The curvature of the energy in N for the Bose–Hubbard model on an octahedron

The bonds ⟨ij⟩ are 1–2, 1–3, 1–4, 1–5, 2–3, 2–4, 2–6, 3–5, 3–6, 4–5, 4–6, 5–6. N bosons have H = −Σ t(bᵢ†bⱼ + bⱼ†bᵢ) + Σ U nᵢ(nᵢ − 1)/2. With E(N) the lowest eigenvalue, is G = E(N + 1) + E(N − 1) − 2E(N) positive?
  (a) N = 3; t = 1; U = 2
  (b) N = 3; t = 1; U = 6

Bounds are rounded outwards (lower ones down, upper ones up). Percentages come from the rounded numbers as printed.

(a) Take N = 2. Use the symmetric wavefunction ψ of the N positions, labelled by the sites' occupations. A hop from a site with n bosons then carries a factor n. No off-diagonal element is positive, so by Perron–Frobenius some ground state is nonnegative and has every symmetry. Up to the site permutations (1 2 3 6 5 4), (1 6) and (1 2 6 5), the amplitudes (with their weights) are ψ₁ on 200000 (6), ψ₂ on 110000 (24), ψ₃ on 100001 (6). The weight w counts the configurations that share an amplitude, times N!/Π nᵢ!. H is symmetric for the squared norm Σ wψ², and ⟨H⟩ = Σ wψ(Hψ)/Σ wψ². On the amplitudes, H acts as
  (Hψ)₁ = 2ψ₁ − 8ψ₂
  (Hψ)₂ = −2ψ₁ − 4ψ₂ − 2ψ₃
  (Hψ)₃ = −8ψ₂
For any positive ψ, the lowest level is a weighted average of the entry-by-entry ratios Hψ/ψ, as the overlap of ψ with that nonnegative ground state shows. So the least ratio is a lower bound (Barta), while ⟨H⟩ is an upper bound. ψ = (24, 29, 30) gives Hψ = (−184, −224, −232), with ratios of about −7.67, −7.72, −7.73. The least gives E(2) ≥ −116/15 ≥ −7.7334, and ⟨H⟩ = (−26496 − 155904 − 41760)/(3456 + 20184 + 5400) = −934/121 ≤ −7.7190.

Take N = 3. The amplitudes (with their weights) are ψ₁ on 300000 (6), ψ₂ on 210000 (72), ψ₃ on 200001 (18), ψ₄ on 111000 (48), ψ₅ on 110010 (72). Now
  (Hψ)₁ = 6ψ₁ − 12ψ₂
  (Hψ)₂ = −ψ₁ − 2ψ₂ − ψ₃ − 4ψ₄ − 2ψ₅
  (Hψ)₃ = −4ψ₂ + 2ψ₃ − 8ψ₅
  (Hψ)₄ = −6ψ₂ − 6ψ₅
  (Hψ)₅ = −2ψ₂ − 2ψ₃ − 4ψ₄ − 4ψ₅
ψ = (19, 27, 29, 33, 34) gives Hψ = (−210, −302, −322, −366, −380), with ratios of about −11.05, −11.19, −11.10, −11.09, −11.18. The least gives E(3) ≥ −302/27 ≥ −11.1852, and ⟨H⟩ = (−23940 − 587088 − 168084 − 579744 − 930240)/(2166 + 52488 + 15138 + 52272 + 83232) ≤ −11.1502.

Take N = 4. The amplitudes (with their weights) are ψ₁ on 400000 (6), ψ₂ on 310000 (96), ψ₃ on 300001 (24), ψ₄ on 220000 (72), ψ₅ on 211000 (288), ψ₆ on 210010 (144), ψ₇ on 210001 (288), ψ₈ on 200002 (18), ψ₉ on 111100 (288), ψ₁₀ on 110011 (72). Now
  (Hψ)₁ = 12ψ₁ − 16ψ₂
  (Hψ)₂ = −ψ₁ + 4ψ₂ − ψ₃ − 3ψ₄ − 6ψ₅ − 3ψ₆
  (Hψ)₃ = −4ψ₂ + 6ψ₃ − 12ψ₇
  (Hψ)₄ = −4ψ₂ + 4ψ₄ − 8ψ₅ − 4ψ₇
  (Hψ)₅ = −2ψ₂ − 2ψ₄ − 2ψ₅ − 2ψ₆ − 2ψ₇ − 4ψ₉
  (Hψ)₆ = −2ψ₂ − 4ψ₅ + 2ψ₆ − 6ψ₇ − 4ψ₉
  (Hψ)₇ = −ψ₃ − ψ₄ − 2ψ₅ − 3ψ₆ − ψ₈ − 4ψ₉ − 2ψ₁₀
  (Hψ)₈ = −16ψ₇ + 4ψ₈
  (Hψ)₉ = −4ψ₅ − 2ψ₆ − 4ψ₇ − 4ψ₉ − 2ψ₁₀
  (Hψ)₁₀ = −8ψ₇ − 8ψ₉
ψ = (13, 21, 23, 25, 30, 31, 32, 28, 38, 39) gives Hψ = (−180, −300, −330, −352, −430, −444, −459, −400, −540, −560), with ratios of about −13.85, −14.29, −14.35, −14.08, −14.33, −14.32, −14.34, −14.29, −14.21, −14.36. The least gives E(4) ≥ −560/39 ≥ −14.3590, and ⟨H⟩ = (−14040 − 604800 − 182160 − 633600 − 3715200 − 1982016 − 4230144 − 201600 − 5909760 − 1572480)/(1014 + 42336 + 12696 + 45000 + 259200 + 138384 + 294912 + 14112 + 415872 + 109512) ≤ −14.2875.

Hence G ≥ −14.359 − 7.7334 − 2·(−11.1502) = 0.208 and G ≤ −14.2875 − 7.719 − 2·(−11.1852) = 0.3639, a range of 53% of the uncertified numerical value 0.294. So G > 0, and at any chemical potential μ strictly between −3.4168 and −3.2088, E − μN is lower at N = 3 than at 2 or 4.

(b) Take N = 2. Up to the site permutations (1 2 3 6 5 4), (1 6) and (1 2 6 5), the amplitudes (with their weights) are ψ₁ on 200000 (6), ψ₂ on 110000 (24), ψ₃ on 100001 (6). Now
  (Hψ)₁ = 6ψ₁ − 8ψ₂
  (Hψ)₂ = −2ψ₁ − 4ψ₂ − 2ψ₃
  (Hψ)₃ = −8ψ₂
ψ = (21, 35, 38) gives Hψ = (−154, −258, −280), with ratios of about −7.33, −7.37, −7.37. The least gives E(2) ≥ −258/35 ≥ −7.3715, and ⟨H⟩ = (−19404 − 216720 − 63840)/(2646 + 29400 + 8664) ≤ −7.3683.

Take N = 3. The amplitudes (with their weights) are ψ₁ on 300000 (6), ψ₂ on 210000 (72), ψ₃ on 200001 (18), ψ₄ on 111000 (48), ψ₅ on 110010 (72). Now
  (Hψ)₁ = 18ψ₁ − 12ψ₂
  (Hψ)₂ = −ψ₁ + 2ψ₂ − ψ₃ − 4ψ₄ − 2ψ₅
  (Hψ)₃ = −4ψ₂ + 6ψ₃ − 8ψ₅
  (Hψ)₄ = −6ψ₂ − 6ψ₅
  (Hψ)₅ = −2ψ₂ − 2ψ₃ − 4ψ₄ − 4ψ₅
ψ = (10, 22, 26, 37, 40) gives Hψ = (−84, −220, −252, −372, −404), with ratios of about −8.4, −10, −9.69, −10.05, −10.1. The least gives E(3) ≥ −101/10 = −10.1, and ⟨H⟩ = (−5040 − 348480 − 117936 − 660672 − 1163520)/(600 + 34848 + 12168 + 65712 + 115200) = −5314/529 ≤ −10.0453.

Take N = 4. The amplitudes (with their weights) are ψ₁ on 400000 (6), ψ₂ on 310000 (96), ψ₃ on 300001 (24), ψ₄ on 220000 (72), ψ₅ on 211000 (288), ψ₆ on 210010 (144), ψ₇ on 210001 (288), ψ₈ on 200002 (18), ψ₉ on 111100 (288), ψ₁₀ on 110011 (72). Now
  (Hψ)₁ = 36ψ₁ − 16ψ₂
  (Hψ)₂ = −ψ₁ + 16ψ₂ − ψ₃ − 3ψ₄ − 6ψ₅ − 3ψ₆
  (Hψ)₃ = −4ψ₂ + 18ψ₃ − 12ψ₇
  (Hψ)₄ = −4ψ₂ + 12ψ₄ − 8ψ₅ − 4ψ₇
  (Hψ)₅ = −2ψ₂ − 2ψ₄ + 2ψ₅ − 2ψ₆ − 2ψ₇ − 4ψ₉
  (Hψ)₆ = −2ψ₂ − 4ψ₅ + 6ψ₆ − 6ψ₇ − 4ψ₉
  (Hψ)₇ = −ψ₃ − ψ₄ − 2ψ₅ − 3ψ₆ + 4ψ₇ − ψ₈ − 4ψ₉ − 2ψ₁₀
  (Hψ)₈ = −16ψ₇ + 12ψ₈
  (Hψ)₉ = −4ψ₅ − 2ψ₆ − 4ψ₇ − 4ψ₉ − 2ψ₁₀
  (Hψ)₁₀ = −8ψ₇ − 8ψ₉
ψ = (2, 6, 7, 8, 13, 14, 15, 10, 24, 26) gives Hψ = (−24, −57, −78, −92, −156, −166, −181, −120, −288, −312), with ratios of about −12, −9.5, −11.14, −11.5, −12, −11.86, −12.07, −12, −12, −12. The least gives E(4) ≥ −181/15 ≥ −12.0667, and ⟨H⟩ = (−288 − 32832 − 13104 − 52992 − 584064 − 334656 − 781920 − 21600 − 1990656 − 584064)/(24 + 3456 + 1176 + 4608 + 48672 + 28224 + 64800 + 1800 + 165888 + 48672) ≤ −11.9682.

Hence G ≥ −12.0667 − 7.3715 − 2·(−10.0453) = 0.6524 and G ≤ −11.9682 − 7.3683 − 2·(−10.1) = 0.8635, a range of 28% of the numerical value 0.753. So G > 0, and at any chemical potential μ strictly between −2.6738 and −2.0214, E − μN is lower at N = 3 than at 2 or 4.